A one-dimensional cluster A₃BC with contact forces

The real line holds three bosons A of mass 1, one particle B of mass 2 and one particle C of mass 2. H = Σpᵢ²/2mᵢ + Σgᵢⱼδ(xᵢ − xⱼ) over ten pairs (ħ = 1), where g(AA) = −2, g(AB) = −1, g(AC) = −3 and g(BC) = 0. Is A₃BC stable, and where is the bottom E of its spectrum?

Decimal bounds, including those on the margin of stability, are rounded outwards (lower ones down, upper ones up). Percentages come from the printed bounds.

A pair of reduced mass μ has the cusp exp(−κ|x|), with κ = −μg: κ(AA) = 2 × 1/2 = 1, κ(AB) = 1 × 2/3 = 2/3, κ(AC) = 3 × 2/3 = 2 and κ(BC) = 0 × 1 = 0. So A₂ is bound at −½ × 1 × 2 = −1, AB is bound at −½ × 2/3 × 1 = −1/3 and AC is bound at −½ × 2 × 3 = −3.

Hall–Post: the internal kinetic energy is the sum of the pairs' relative ones with weights (mᵢ + mⱼ)/7, and each weight divides that pair's energy. That gives E ≥ −3 × 1/(2/7) − 3 × (1/3)/(3/7) − 3 × 3/(3/7) = −203/6 ≥ −33.8334.

Barta: E is at least the least Hψ/ψ of any positive ψ. The product ψ of the ten cusps cancels every δ, and decays in each gap at the rate a = Σκ of the pairs spanning it. With vᵢ = −∂ᵢ ln ψ/mᵢ, the ten orderings up to reflection have
ordering | a | v | Hψ/ψ = −Σ½mv² | probability, rounded to sum to 1
AAABC | 14/3, 22/3, 8, 6 | −14/3, −8/3, −2/3, 1, 3 | −74/3 | 0.0389
AAACB | 14/3, 22/3, 8, 2 | −14/3, −8/3, −2/3, 3, 1 | −74/3 | 0.1165
AABAC | 14/3, 22/3, 20/3, 6 | −14/3, −8/3, 1/3, 2/3, 3 | −214/9 | 0.0466
AABCA | 14/3, 22/3, 20/3, 14/3 | −14/3, −8/3, 1/3, 1, 14/3 | −238/9 | 0.0599
AACAB | 14/3, 22/3, 16/3, 2 | −14/3, −8/3, 1, 10/3, 1 | −22 | 0.1748
AACBA | 14/3, 22/3, 16/3, 14/3 | −14/3, −8/3, 1, 1/3, 14/3 | −238/9 | 0.0749
ABAAC | 14/3, 16/3, 20/3, 6 | −14/3, −1/3, −4/3, 2/3, 3 | −190/9 | 0.0641
ABACA | 14/3, 16/3, 20/3, 14/3 | −14/3, −1/3, −4/3, 1, 14/3 | −214/9 | 0.0824
ACAAB | 14/3, 20/3, 16/3, 2 | −14/3, −1, 4/3, 10/3, 1 | −58/3 | 0.1923
BAAAC | 2, 16/3, 20/3, 6 | −1, −10/3, −4/3, 2/3, 3 | −50/3 | 0.1496
The least value, in AABCA and AACBA, proves E ≥ −238/9 ≥ −26.4445. The probabilities go as 1/Πa, and averaging with their unrounded values gives E ≤ −19710/901 ≤ −21.8756.

The v need not be a gradient. Squaring ∂ᵢ + mᵢvᵢ proves E ≥ −max Σ½mv² whenever the separation speeds of two neighbours, before and after their exchange, add up to at least −2g: 4 for AA, 2 for AB, 6 for AC and 0 for BC. The optimum rounds to this, with v reversed and negated in mirror images.
ordering | v | Σ½mv²
AAABC | −4.56, −2.56, −0.56, 1.16, 2.68 | 22.3584
AAACB | −4.56, −2.56, −0.56, 2.68, 1.16 | 22.3584
AABAC | −4.44, −2.44, 0.15, 0.43, 3.06 | 22.31215
AABCA | −4.37, −2.37, 0.34, 0.89, 4.26 | 22.3384
AACAB | −4.66, −2.66, 0.51, 3.27, 1.53 | 22.34305
AACBA | −4.42, −2.42, 0.95, 0.4, 4.14 | 22.3287
ABAAC | −4.33, −0.79, −1.38, 0.62, 3.35 | 22.36545
ABACA | −4.29, −0.67, −1.38, 1.25, 4.52 | 22.38085
ACAAB | −4.7, −1.56, 1.27, 3.27, 1.65 | 22.354
BAAAC | −1.72, −3.26, −1.26, 0.74, 3.6 | 22.2998
In AACAB, for instance, AA has 2 × 2 = 4, AC has 3.17 + 2.83 = 6 with ACAAB, CA has 2.76 + 3.24 = 6 with AAACB and AB has −1.74 + 3.74 = 2 with AACBA. Hence E ≥ −22.38085.

For an upper bound, let the rate in a gap depend freely on the two groups that it separates: a = 4.5 for A–A₂BC, 2.8 for B–A₃C, 6.5 for C–A₃B, 7.2 for A₂–ABC, 5.9 for AB–A₂C, 7.1 for AC–A₂B and 7.9 for BC–A₃.
ordering | probability, rounded to sum to 1 | v | Σ½mv² | contacts Σga
AAABC | 0.0507 | −4.5, −2.7, −0.7, 0.7, 3.25 | 25.07 | −9 − 14.4 − 7.9 = −31.3
AAACB | 0.1176 | −4.5, −2.7, −0.7, 2.55, 1.4 | 22.48 | −9 − 14.4 − 23.7 = −47.1
AABAC | 0.0564 | −4.5, −2.7, 0.05, 0.6, 3.25 | 24.52 | −9 − 7.2 − 7.1 − 19.5 = −42.8
AABCA | 0.0814 | −4.5, −2.7, 0.05, 1.3, 4.5 | 25.59 | −9 − 7.2 − 13.5 = −29.7
AACAB | 0.1575 | −4.5, −2.7, 0.65, 3.1, 1.4 | 20.96 | −9 − 21.6 − 17.7 − 2.8 = −51.1
AACBA | 0.0980 | −4.5, −2.7, 0.65, 0.7, 4.5 | 24.81 | −9 − 21.6 − 4.5 = −35.1
ABAAC | 0.0688 | −4.5, −0.7, −1.2, 0.6, 3.25 | 22.08 | −4.5 − 5.9 − 14.2 − 19.5 = −44.1
ABACA | 0.0994 | −4.5, −0.7, −1.2, 1.3, 4.5 | 23.15 | −4.5 − 5.9 − 21.3 − 13.5 = −45.2
ACAAB | 0.1597 | −4.5, −1.3, 1.2, 3.1, 1.4 | 19.30 | −13.5 − 21.3 − 11.8 − 2.8 = −49.4
BAAAC | 0.1105 | −1.4, −3.1, −1.2, 0.6, 3.25 | 18.23 | −2.8 − 11.8 − 14.2 − 19.5 = −48.3
The unrounded entries give E ≤ −22.1713, and sums of 3, 8 and 24 such functions, with identical particles told apart and then symmetrized, give −22.2163, −22.2353 and −22.2434 (3.2 s).

Against E ≤ −22.2434, relative gaps are 52% for Hall–Post, 19% for Barta and 0.46% for the unrounded v, whose bound is −22.3451 (30 ms). Uncertified, the optimum's multipliers (and the trial state) give probability 0.150 (0.157) to AACAB, 0.140 (0.152) to ACAAB and 0.123 (0.120) to AAACB, the trial state's three likeliest orderings, while ⟨δ⟩ is 2.23 (2.22) for AA, 1.78 (1.74) for AB, 2.88 (2.88) for AC and 1.66 (1.75) for BC.

The same bound on the fragments gives thresholds of −19 for B + A₃C, at least −10.6746 for A + A₂BC, −28/3 for AB + A₂C, at least −6.5009 for C + A₃B, at least −5.1672 for AC + A₂B, at least −4.5395 for A₂ + ABC and −4 for BC + A₃. So A₃BC is stable, by at least 3.2434 and at most 3.3451, against B + A₃C.